Rydberg blockade on an 18-site patch of the honeycomb lattice, at detuning Δ = 1

18 atoms sit on a triangular grid of spacing 1 (dots are empty):
 .   .   .   1   2   .   .   .
   .   3   4   .   5   6   .
 7   8   .   9  10   .  11  12
   .  13  14   .  15  16   .
 .   .   .  17  18   .   .   .
A radius of 2.3 blockades 65 pairs. No such pair may be doubly excited. In units of half the Rabi frequency, H = −Σ σˣᵢ − Δk on the allowed configurations, where k counts excited atoms and Δ = 1. Bound the lowest energy E₀.

Bounds, including those on Hψ/ψ, ⟨k⟩ and the cliques' levels, are rounded outwards (lower ones down, upper ones up). Widths come from the printed bounds.

Keeping the blockade only inside the cliques {1,2,4,5}, {3,7,8,13}, {6,11,12,16}, {9,10,14,15,17,18} enlarges the space, which can only lower the energy. Each clique is then a superatom whose drive grows as √size, with lowest level −(1 + √(1 + 4×6))/2 = −3 and −(1 + √(1 + 4×4))/2 > −2.562, so E₀ ≥ −3 − 3×2.562 = −10.686.

Off-diagonal elements are ≤ 0, so E₀ ≥ min Hψ/ψ for any ψ > 0 (Barta). The N(k) configurations with k excitations leave at most F(k) atoms free to be excited. Take ψ = 0.56ᵏ. Then Hψ/ψ (last column) is lowest for an excited set that leaves the most free:
k | N | such a set | its free atoms | F | −k/0.56 − k − 0.56F ≥
0 | 1 | {} | {1…18} | 18 | −10.08
1 | 18 | {7} | {1,2,4,5,6,9,10,11,12,14…18} | 14 | −10.63
2 | 88 | {7,12} | {1,2,4,5,9,10,14,15,17,18} | 10 | −11.18
3 | 136 | {1,7,12} | {14,15,17,18} | 4 | −10.6
4 | 64 | {1,6,7,14} | {} | 0 | −11.15
So this ψ gives E₀ ≥ −11.18. From above, ψ = 0.65ᵏ weights the rows by N×0.4225ᵏ ≈ 1, 7.61, 15.7, 10.3, 2.04. The unrounded weights give ⟨k⟩ ≥ 2.1292, so E₀ ≤ −(1 + 2/0.65)⟨k⟩ ≤ −8.68.

Now let ψ be any function of k. Barta gives E₀ ≥ −10.86 if every ratio r(k) = ψ(k+1)/ψ(k) has F(k)r(k) ≤ 10.86 − k − k/r(k−1). Rounding each down:
  r(0) = 10.86/18 → 0.603
  r(1) = (10.86 − 1 − 1/0.603)/14 → 0.585
  r(2) = (10.86 − 2 − 2/0.585)/10 → 0.544
  r(3) = (10.86 − 3 − 3/0.544)/4 → 0.586
and finally 10.86 − 4 − 4/0.586 ≈ 0.034 ≥ 0. This is a tridiagonal eigenproblem with squared off-diagonals (k+1)F(k) = 18, 28, 30, 16. Rayleigh's upper bound replaces F(k) by its mean (k+1)N(k+1)/N(k), giving 18, 2²×88/18 ≈ 19.6, 3²×136/88 ≈ 13.9, 4²×64/136 ≈ 7.53.

Or each excited atom brings its own factor:
atoms | neighbours | factor | true occupation ≈
7, 12 | 7: {3,8,13} | 0.78 | 0.36
1, 2, 17, 18 | 1: {2,3,4,5,9,10} | 0.69 | 0.22
8, 11 | 8: {3,4,7,9,13,14} | 0.58 | 0.13
3, 6, 13, 16 | 3: {1,4,7,8,9,13,14} | 0.58 | 0.06
4, 5, 14, 15 | 4: {1,2,3,5,8,9,10,13,14} | 0.53 | 0.06
9, 10 | 9: {1…5,8,10,13,14,15,17,18} | 0.23 | 0.01
Of the 307 configurations, none is worse than the first of these three:
  none excited, all free: −4×0.69 − 6×0.58 − 4×0.53 − 2×0.78 − 2×0.23 ≥ −10.380
  {7,9,11} excited, none free: −3 − 1/0.78 − 1/0.23 − 1/0.58 ≥ −10.355
  {6,7,9} excited, none free: −3 − 1/0.58 − 1/0.78 − 1/0.23 ≥ −10.355
So E₀ ≥ −10.380, against −11.18 with one factor.

Barta's and Rayleigh's bounds, each optimized separately, with parameters counted after symmetry and widths relative to the 5.1927 that driving provably gains below −4:
  ψ(k), from the two tridiagonal eigenvalues (4 parameters): [−10.8532, −8.7588], 40%
  a factor per excited atom (6 parameters): [−10.3579, −9.1377], 23%
  × a function of k (9 parameters): [−9.9466, −9.1490], 15%
  × a factor per free atom (14 parameters): [−9.4006, −9.1891], 4.1%
  × pair factors at distance 2 in the blockade graph (29 parameters): [−9.3090, −9.1907], 2.3%
  eigenvector (all 307 configurations): [−9.1928, −9.1927]

Elsewhere ψ(k) gives [−3.73, −3.31] at Δ = −4, [−8.66, −6.91] at Δ = 0, [−13.45, −11.26] at Δ = 2 and [−80.80, −80.37] at Δ = 20. For large Δ the ends approach −4Δ − 16/Δ and −4Δ − 7.53/Δ.